Lower bounds from smaller clusters, for charges (+3, −1, +2, −2, −2) of masses (∞, 10, 5, 1, 1) in a plane

Five point charges move in a continuous plane, with H = Σ pᵢ²/2mᵢ + Σᵢ<ⱼ qᵢqⱼ/rᵢⱼ and ħ = 1. Particles 1 to 5 have charges +3, −1, +2, −2, −2 and masses ∞, 10, 5, 1, 1. E is the bottom of the spectrum, with identical particles symmetric in space. Labels such as 12 name groups of particles. Bound E by splitting H.

Bounds are rounded outwards (lower ones down, upper ones up). Gaps, and percentages of them, come from the printed numbers.

If H is split into pieces, E is at least the sum of their ground energies. An attraction −g/r with kinetic energy νk²/2, where the momentum k is conjugate to the separation, has the ground energy −2g²/ν. An isolated pair has ν = 1/mᵢ + 1/mⱼ:
attracting pairs | g | ν | energy alone
12 | 3 | 0.1 | −180
14, 15 | 6 | 1 | −72
23 | 2 | 0.3 | −80/3
34, 35 | 4 | 1.2 | −80/3

Drop the repulsions (13, 24, 25, 45) and divide each particle's kinetic energy equally among its attractions. Rounded down, the pairs get ν₁₂ = 0.05; ν₁₄ = ν₁₅ = 0.5; ν₂₃ = 0.1166; ν₃₄ = ν₃₅ = 17/30, so E ≥ −2[9/0.05 + 2 × 36/0.5 + 4/0.1166 + 2 × 16/(17/30)] ≥ −829.56. Better, particle 2 gives all to 12; 3 gives all to 23; 4 gives 0.6 to 14 and 0.4 to 34; 5 gives 0.6 to 15 and 0.4 to 35. Then ν₁₂ = 0.1; ν₁₄ = ν₁₅ = 0.6; ν₂₃ = 0.2; ν₃₄ = ν₃₅ = 0.4, and E ≥ −2[9/0.1 + 2 × 36/0.6 + 4/0.2 + 2 × 16/0.4] = −620.00.

Any combination Σcₙpₙ with cⱼ − cᵢ = 1 (and c₁ = 0) is conjugate to the separation of i and j. A semidefinite program picks
k₁₂ = p₂ + 0.169p₃ + 0.046p₄ + 0.046p₅, ν₁₂ = 0.0966
k₁₄ = 0.003p₂ + 0.09p₃ + p₄ + 0.025p₅, ν₁₄ = 0.703
k₁₅ = 0.003p₂ + 0.09p₃ + 0.025p₄ + p₅, ν₁₅ = 0.703
k₂₃ = −0.138p₂ + 0.862p₃ + 0.191p₄ + 0.191p₅, ν₂₃ = 0.1579
k₃₄ = −0.008p₂ − 0.256p₃ + 0.744p₄ − 0.053p₅, ν₃₄ = 0.518
k₃₅ = −0.008p₂ − 0.256p₃ − 0.053p₄ + 0.744p₅, ν₃₅ = 0.518
To three decimals, Σνk² is 0.1p₂² + 0.199p₃² + 0.998p₄² + 0.998p₅² − 0.001p₂·p₄ − 0.001p₂·p₅ + 0.001p₄·p₅, and twice the kinetic energy is 0.1p₂² + 0.2p₃² + p₄² + p₅². Unrounded, the latter minus the former is positive semidefinite. So E ≥ −2[9/0.0966 + 2 × 36/0.703 + 4/0.1579 + 2 × 16/0.518] ≥ −565.39.

A triple can also keep part of a repulsion. Each takes a positive part of the kinetic form, which fixes its three ν (rounded here, with their shares of the isolated values; the rest of each is spent in triples that lack that pair). Its energy is at least inf (hφ)/φ for its Hamiltonian h and any φ > 0 (Barta). Here log φ is a polynomial of 255 terms in compactified distances, and Bernstein expansions verify the infimum. With optimized shares:
124 (and likewise 125): potential −0.9/r₁₂ − 2.34/r₁₄ + 2/r₂₄, with ν₁₂ = 0.02959 (30%), ν₁₄ = 0.19062 (19%), ν₂₄ = 0.19430 (18%). Its pair 14 alone would have −57.45, and the triple is above −58.115.
145: potential −1.62/r₁₄ − 1.62/r₁₅ + 1.96/r₄₅, with ν₁₄ = 0.2425 (24%), ν₁₅ = 0.2425 (24%), ν₄₅ = 0.3703 (19%). Its pair 14 alone would have −21.64, and the triple is above −22.086.
123: potential −1.2/r₁₂ − 2/r₂₃ + 2.22/r₁₃, with ν₁₂ = 0.04078 (41%), ν₂₃ = 0.11541 (38%), ν₁₃ = 0.03231 (16%). Its pair 12 alone would have −70.62, and the triple is above −71.768.
345: potential −1.56/r₃₄ − 1.56/r₃₅ + 2.04/r₄₅, with ν₃₄ = 0.2798 (23%), ν₃₅ = 0.2798 (23%), ν₄₅ = 0.0842 (4.2%). Its pair 34 alone would have −17.40, and the triple is above −17.746.
134 (and likewise 135): potential −2.04/r₁₄ − 2.44/r₃₄ + 1.89/r₁₃, with ν₁₄ = 0.4897 (49%), ν₃₄ = 0.6170 (51%), ν₁₃ = 0.0205 (10%). No φ was verified here, but without repulsion a splitting into pairs, with the unrounded ν, puts it above −72.516.
No attraction goes to 234 or 235. So E ≥ −2 × 58.115 − 22.086 − 71.768 − 17.746 − 2 × 72.516 ≥ −372.87.

From above, 300 correlated Gaussians give E ≤ −251.51, in ball arithmetic. Relative to that energy:
pieces | E ≥ | gap | seconds
pairs, equal shares | −829.56 | 230% | –
pairs, tuned shares | −620.00 | 147% | –
pairs, mixed momenta | −565.39 | 125% | 0.03
triples | −372.87 | 48% | 250
Thus −372.87 ≤ E ≤ −251.51, from the row for triples. Triples close 61% of the gap that pairs leave.

The rest is uncertified. The triples' own trial energies add up to −277.77, so up to about 78% of their gap comes from bounding them, and the rest from the splitting. With the repulsions dropped, the best triples would give about −540. In the Gaussian state the repulsion is 48.0 (13), 52.8 (24, 25) and 30.2 (45), or 42% of the pairs' gap of 313.88. Each triple's mean in that state exceeds its bound. The last column is the loss, relative to |E|, of the best splitting without that triple and its copies.
triple | mean | excess, over all copies | loss without it
124 (×2) | −55.265 | 5.700 | 20%
145 | −16.121 | 5.965 | 3.2%
123 | −68.356 | 3.412 | 15%
345 | −9.571 | 8.175 | 4.3%
134 (×2) | −23.467 | 98.098 | 19%

The relaxations' optimal ⟨1/r⟩, beside the Gaussian state's:
pairs | coupling | pairs' optimum | triples' optimum | Gaussians
12 | −3 | 124 | 110 | 118
13 | +6 | dropped | 8.1 | 8.00
14, 15 | −6 | 34.1 | 16 | 14.1
23 | −2 | 50.7 | 12 | 8.26
24, 25 | +2 | dropped | 12 | 13.2
34, 35 | −4 | 30.9 | 14 | 11.6
45 | +4 | dropped | 4.7 | 7.55